Moment hierarchy for the spin-1/2 XXZ model on the hyperoctagon lattice, Δ = 2

Spins 1/2 with Pauli matrices X, Y, Z sit on the infinite hyperoctagon lattice (the cubic three-coordinated net (10,3)-a). Its 3D cell has four sites (A1 to A4), and A3(0,1,0) is A3 shifted by (0,1,0) cells. Each cell's six bonds are equivalent, with J = 1: A1–A2, A1–A3(0,1,0), A1–A4(0,0,−1), A2–A3, A2–A4, A3–A4(1,0,0).
H = Σ J (XᵢXⱼ + YᵢYⱼ + Δ ZᵢZⱼ) counts each bond once, with Δ = 2. Bound the ground-state energy per site, e.

Bounds and proved ranges are rounded outwards (lower ends down, upper ends up). Gaps and percentages come from the printed numbers.

Let t be the mean of ⟨XX + YY⟩ over the bonds and z that of ⟨ZZ⟩ over the bonds. Then e = 1.5 t + 3z. Averaged over spin rotations about z, a bond has ⟨XX⟩ = ⟨YY⟩ = t/2. Squares give a first bound. Products are symmetrized, so that anticommuting strings cancel, and a string outside H is bounded by ±1.
Call A1 site 0 and A2, A3(0,1,0), A4(0,0,−1) sites 1 to 3, with T₁ = X₀X₁+X₀X₂+X₀X₃+Y₀Y₁+Y₀Y₂+Y₀Y₃ and T₂ = Z₀Z₁+Z₀Z₂+Z₀Z₃. For V = 4.6 + 0.6 T₁ + T₂,
  0 ≤ V² = 21.16 + 5.52 T₁ + 9.2 T₂ + 0.36 T₁² + 1.2 T₁T₂ + T₂².
On average T₁ = 3t, T₂ = 3z, T₁² ≤ 18 − 6z, T₁T₂ = −3t and T₂² ≤ 9, so 12.96 t + 25.44 z ≥ −36.64.
Multiplying by 0.1157 gives e ≥ −4.23925 + R, with the remainder R = 0.00053 t + 0.0566 z (rounded away from zero). Since t ≥ −2 and z ≥ −1, R ≥ −0.05766. So e ≥ −4.2970.

Any state bounds e from above. These repeat a unit along the given cell vectors, perhaps with commuting or disjoint gates on top, so that interval arithmetic can evaluate them on the infinite lattice.
optimized unit | repeated by | e ≤
eight unentangled spins | (1,1,0) (1,0,1) (0,1,1) | −3 + 10⁻⁶
eight spins with 12 commuting gates exp(−iθSᶻSᶻ), one a bond, in local axes | (1,1,0) (1,0,1) (0,1,1) | −3.3447
one 16-site cluster | (1,1,2) (1,−1,0) (0,1,−1) | −3.2578
one 16-site cluster joined by two 4-site, two 3-site and one 2-site gate | (1,1,2) (1,−1,0) (0,1,−1) | −3.3598

The matrix ⟨P†Q⟩ over any list of operators is positive semidefinite in every state. A ground state averaged over symmetries keeps its energy, so entries can be equated under translations and 24 point operations, and many vanish or coincide by spin symmetries and time reversal. Optimizing over the remaining entries, or moments, is a semidefinite program, whose dual certificate is verified in interval arithmetic. The list is centred on A1, with 1 included, and reach is the sum of an operator's sites' distances from the centre, in bonds. For example, with A1, A2, A3(0,1,0), A4(0,0,−1) as sites 0 to 3, the matrix's real part includes
P \ Q | X₀ | X₁ | X₂ | iZ₀Y₂ | iZ₀Y₃
X₀ | 1 | (1/2)t | (1/2)t | (1/2)t | (1/2)t
X₁ | (1/2)t | 1 | ⟨X₁X₂⟩ | 0 | 0
X₂ | (1/2)t | ⟨X₁X₂⟩ | 1 | −z | 0
iZ₀Y₂ | (1/2)t | 0 | −z | 1 | ⟨X₁X₂⟩
iZ₀Y₃ | (1/2)t | 0 | 0 | ⟨X₁X₂⟩ | 1

rung | operators added (how many) | moments | e ≥ | relative gap to −3.3598 | uncertified t, z | seconds
1 | X, Y, Z to reach 1 (12); H's own bond strings to reach 1 (9) | 4 | −3.6743 | 9.4% | −0.82, −0.82 | <0.1
2 | X, Y, Z to reach 5 (243); H's own bond strings to reach 7 (135) | 349 | −3.6743 | 9.4% | −0.82, −0.82 | 0.3
3 | other Pauli strings on bonds to reach 5 (126) | 460 | −3.4365 | 2.3% | −0.57, −0.86 | 0.5
4 | products of spins two steps apart to reach 2 (81) | 741 | −3.4181 | 1.7% | −0.56, −0.86 | 0.9
5 | three-spin products to reach 3 (243) | 1285 | −3.3819 | 0.66% | −0.52, −0.87 | 3
6 | H's own bond strings to reach 9 (279); other Pauli strings on bonds to reach 9 (558); products of spins two steps apart to reach 4 (216); three-spin products to reach 6 (648) | 5206 | −3.3723 | 0.37% | −0.49, −0.88 | 62
Three-spin products live on connected triples.

Starting from rung 5's −3.3819, each group of operators is either dropped or extended by one shell, and the extensions' gains were used to choose rung 6:
operators | e ≥ if dropped | next reach (how many) | moments | e ≥ if extended
X, Y, Z | −3.3852 | 6 (387) | 1723 | −3.3817
H's own bond strings | −3.3911 | 9 (279) | 1637 | −3.3793
other Pauli strings on bonds | −3.3855 | 7 (270) | 1560 | −3.3795
products of spins two steps apart | −3.3839 | 4 (216) | 1793 | −3.3785
three-spin products | −3.4181 | 5 (324) | 1636 | −3.3797
Dropping three-spin products costs most, 0.0362 or 164% of that rung's gap. Of the extensions that were run, that of products of spins two steps apart gains most, 0.0034 or 15% of that rung's gap. Adding other Pauli strings on bonds gained 0.2378 at first, but only 0.0036 of that is lost by dropping them now.

Rung 6 raises the −4.2970 worked out above to −3.3723, with a separate certificate that isn't printed. So −3.3723 ≤ e ≤ −3.3598, which is 0.3598 to 0.3723 below the unentangled state's −3. Quantum Monte Carlo on 864 sites at temperature 1/10 gives an uncertified −3.3618 ± 0.0005. Minimizing and maximizing a mean under rung 5 and e ≤ −3.3598 bounds it too.
symmetry-averaged mean | rung 6, uncertified | best trial state | proved range
t | −0.493 | −0.460 | −0.651 to −0.392
z | −0.878 | −0.890 | −0.924 to −0.794
XX on A1–A3 (2 steps) | 0.035 | not run | 0.013 to 0.088
XX on A1–A3(−1,0,0) (3 steps) | −0.016 | not run | −0.103 to 0.054
XX on A1–A1(0,1,0) (3 steps) | −0.016 | not run | −0.104 to 0.056
XX on A1–A2(1,0,0) (4 steps) | 0.010 | not run | −0.059 to 0.093
XX on A1–A1(1,1,0) (4 steps) | 0.010 | not run | not run

At other values of Δ, rung 5 and a state with commuting gates, its repeating unit and angles chosen afresh for each row, give these bounds, beside the rung's uncertified means:
Δ | e ≥ | e ≤ | relative gap | t | z | XX on A1–A3
0.5 | −1.9682 | −1.8564 | 6.0% | −1.14 | −0.35 | 0.37
1 | −2.2820 | −2.0765 | 9.9% | −1.01 | −0.51 | 0.25
1.5 | −2.7670 | −2.6852 | 3.0% | −0.71 | −0.76 | 0.10
2.5 | −4.0530 | −4.0337 | 0.48% | −0.41 | −0.92 | 0.03
3 | −4.7515 | −4.7402 | 0.24% | −0.34 | −0.94 | 0.02
4 | −6.1881 | −6.1832 | 0.079% | −0.25 | −0.97 | 0.01